6 to 23 fermions held together by a power-law potential

N identical fermions move in the three-dimensional continuum at zero total momentum, with H = Σpᵢ²/2m + Σv(rᵢⱼ) over all pairs and v(r) = r³. Units are ħ = m = 1. They have two spin states. Bound the bottom E of the spectrum when these hold 3 + 3, 9 + 7 or 20 + 3 particles.

Bounds are rounded outwards (lower ones down, upper ones up), with each boson energy in the summary rounded up. Gaps come from the printed numbers.

Pairs. At zero total momentum H is the sum over pairs of ap² + v with a = 2/N (Hall–Post), so an even pair is above that operator's lowest even level, and an odd pair above its lowest odd one. Even pairs outnumber odd ones by at most Σ(column − row) over the Young diagram whose columns are the spin populations.
Stars. H is also half the sum, over each choice of a central particle, of the others moving independently around it in ap² + v with a = 1/(N − 1) (Lévy-Leblond). They must fill its levels by Pauli's rule. Let Fₙ be the sum of the lowest n states; labels such as 1p count the levels within a partial wave. A spin state with n particles then contributes [(N − n)Fₙ + nFₙ₋₁]/2.
Upper bounds come from determinants of oscillator orbitals, the lowest being exp(−r²/2s), filled in the order x, y, z, xx, xy, xz, yy, …. With Q quanta, their internal kinetic energy is (Q + (3/2)(N − 1))/2s, and their potential energy is a sum of Talmi integrals Iₖ, the means of v in the densities r²ᵏ exp(−r²/2s). As v is convex in r², any tangent α + λr² lies below it, and that solvable problem bounds E from the same side (envelope theory).

N = 3 + 3. At a = 1/3 the even and odd levels are at least 1.784 and 3.202. The diagram gives −3, so at least 9 of the 15 pairs are odd, and E ≥ 6 × 1.784 + 9 × 3.202 ≥ 39.52. At a = 1/5 the lowest states are at or above 1.313 (1s) and 2.357 (1p ×3), so E ≥ 3 F₃ + 3 F₂ = 3 × 6.027 + 3 × 3.670 ≥ 29.09. The determinant has Q = 4 and ⟨H⟩ = 5.75/s + 5I₀ + 8I₁ + 2I₂. At s = 0.217, I₀, I₁, … ≈ 0.6452, 1.290, 2.065, so ⟨H⟩ ≈ 26.50 + 17.68 and E ≤ 44.18. The tangent at r = 1.03 has α ≈ −0.5464 and λ ≈ 1.545, so E ≥ 15α + 11.5√(12λ) ≥ 41.32.

N = 9 + 7. At a = 1/8 the even and odd levels are at least 0.990 and 1.778. The diagram gives −50, so at least 85 of the 120 pairs are odd, and E ≥ 35 × 0.990 + 85 × 1.778 ≥ 185.7. At a = 1/15 the lowest states are at or above 0.679 (1s), 1.219 (1p ×3) and 1.801 (1d ×5), so E ≥ 3.5 F₉ + 4.5 F₈ + 4.5 F₇ + 3.5 F₆ = 3.5 × 13.341 + 4.5 × 11.540 + 4.5 × 9.739 + 3.5 × 7.938 ≥ 170.2. The determinant has Q = 22 and ⟨H⟩ = 22.25/s + (167/8)I₀ + (1099/16)I₁ − (157/16)I₂ + (545/16)I₃ + (99/16)I₄. At s = 0.139, I₀, I₁, … ≈ 0.330790, 0.661580, 1.05853, 1.51218, 2.01624, so ⟨H⟩ ≈ 160.07 + 105.94 and E ≤ 266.1. The tangent at r = 0.939 has α ≈ −0.41397 and λ ≈ 1.4085, so E ≥ 120α + 44.5√(32λ) ≥ 249.0.

N = 20 + 3. At a = 2/23 the even and odd levels are at least 0.797 and 1.430. The diagram gives −190, so on average at least 221.5 of the 253 pairs are odd, and E ≥ 31.5 × 0.797 + 221.5 × 1.430 ≥ 341.8. At a = 1/22 the lowest states are at or above 0.540 (1s), 0.969 (1p ×3), 1.431 (1d ×5), 1.490 (2s), 1.920 (1f ×7) and 1.996 (2p ×3), so E ≥ 1.5 F₂₀ + 10 F₁₉ + 10 F₃ + 1.5 F₂ = 1.5 × 31.520 + 10 × 29.524 + 10 × 2.478 + 1.5 × 1.509 ≥ 369.5. The determinant has Q = 47 and ⟨H⟩ = 40/s + (35/2)I₀ + (5791/32)I₁ − (2715/16)I₂ + (1225/4)I₃ − (3045/16)I₄ + (3465/32)I₅. At s = 0.116, I₀, I₁, … ≈ 0.252184, 0.504367, 0.806988, 1.15284, 1.53712, 1.95633, so ⟨H⟩ ≈ 344.83 + 231.11 and E ≤ 576.0. The tangent at r = 0.949 has α ≈ −0.42734 and λ ≈ 1.4235, so E ≥ 253α + 80√(46λ) ≥ 539.2.

Summary. The first bound puts every pair in the even level. The gap is between the best lower bound and the upper one, relative to the trial state's kinetic energy.
N | no Pauli rule | parity | stars | envelope | upper bound | gap
3 + 3 | 26.76 | 39.52 | 29.09 | 41.32 | 44.18 | 11% (envelope)
9 + 7 | 118.8 | 185.7 | 170.2 | 249.0 | 266.1 | 11% (envelope)
20 + 3 | 201.6 | 341.8 | 369.5 | 539.2 | 576.0 | 11% (envelope)
Subtracting the energy of a Gaussian state of as many bosons proves that antisymmetry costs at least 41.32 − 26.87 = 14.45 for N = 6, 249.0 − 119.4 = 129.6 for N = 16 and 539.2 − 202.4 = 336.8 for N = 23.